Counting the levels of NBe¹⁰⁺ under −50/9 at R = 3

An electron in ℝ³ has H = −½Δ − 7/r_A − 4/r_B in atomic units, with A and B fixed 3 apart. How many states, not counting spin, lie below E = −50/9?

Intervals for energies are rounded outwards (lower ends down, upper ends up). The percentage comes from the printed numbers.

The united atom, of charge 11, has n < 33/10 there, or 1 + 4 + 9 = 14 states. Separate atoms, each shifted by the other charge over R, have 1 + 4 = 5 on A under −38/9 and 1 on B under −29/9. The classical phase space holds 6.13. None of this is a proof.

With ξ = (r_A+r_B)/3, η = (r_B−r_A)/3 and axial angular momentum ±m, 2r_Ar_B(H + 50/9) splits into
X = −∂(ξ²−1)∂ + m²/(ξ²−1) + 25(ξ²−1) − 33ξ and Y = −∂(1−η²)∂ + m²/(1−η²) + 25(1−η²) − 9η.
Its positive prefactor keeps the number of negative directions, so each pair of eigenvalues with αᵢ + βⱼ < 0 is one level under −50/9, whose united-atom name has l = j+m and n = i+l+1. On Laguerre and Legendre series X and Y are diagonal plus squares. Dropping all squares gives αᵢ ≥ 10(2i+m+1) − m²/4 − 40.59 and βⱼ ≥ l(l+1) − 9. Keeping the squares among the first N and L coefficients raises these floors, and setting the other coefficients to zero gives ceilings. That brackets the number of levels at each m:
N | L | m=0 | m=1 | m≥2 | states | time
0 | 0 | 0–10 | 0–6 | 0–3 | 0–28 | 1 ms
2 | 3 | 4–9 | 1–3 | 0–1 | 6–17 | 5 ms
3 | 5 | 4–6 | 1 | 0 | 6–8 | 5 ms
4 | 7 | 4 | 1 | 0 | 6 | 6 ms

Here are the eigenvalues, each certified to a unit in its last place, and the last β with which each α has a negative sum. All of them grow with m, so the first empty m ends the list.
m = 0: α = −25.6, −7.9, 13.8, …; β = 0.9, 16.8, 18.3, 27.6, …. −25.6 pairs up to 18.3 (1sσ to 3dσ); −7.9 pairs up to 0.9 (2sσ).
m = 1: α = −17.9, 2.0, …; β = 10.8, 23.7, …. −17.9 pairs up to 10.8 (2pπ).
m = 2: α = −10.0, …; β = 20.7, …. No sum is negative.
That makes exactly 4 + 2×(1) = 6 states.

Compared with the united atom, 3sσ, 3pσ, 3pπ, 3dπ and 3dδ have risen above −50/9. The last level in is 2sσ, in [−7.29, −7.28], and the first out is 4fσ, in [−5.12, −5.11]. Phase space was 2.2% too high.

At R = 1.5, X's last terms become 6.25(ξ²−1) − 16.5ξ, and Y's 6.25(1−η²) − 4.5η.
m = 0: α = −14.5, −6.3, 5.5, …; β = 0.4, 6.6, 9.4, 15.4, …. −14.5 pairs up to 9.4 (1sσ to 3dσ); −6.3 pairs up to 0.4 (2sσ).
m = 1: α = −11.7, −1.3, …; β = 5.3, 10.2, 15.6, …. −11.7 pairs up to 10.2 (2pπ, 3dπ).
m = 2: α = −8.6, …; β = 10.6, …. No sum is negative.
That makes exactly 4 + 2×(2) = 8 states. From R = 3, the list gains 3dπ.

At R = 6, X's last terms become 100(ξ²−1) − 66ξ, and Y's 100(1−η²) − 18η.
m = 0: α = −48.4, −10.9, 30.6, …; β = 1.9, 36.0, 39.6, 69.2, …. −48.4 pairs up to 39.6 (1sσ to 3dσ); −10.9 pairs up to 1.9 (2sσ).
m = 1: α = −30.8, 8.9, …; β = 21.8, 53.8, …. −30.8 pairs up to 21.8 (2pπ).
m = 2: α = −12.9, …; β = 41.7, …. No sum is negative.
That makes exactly 4 + 2×(1) = 6 states.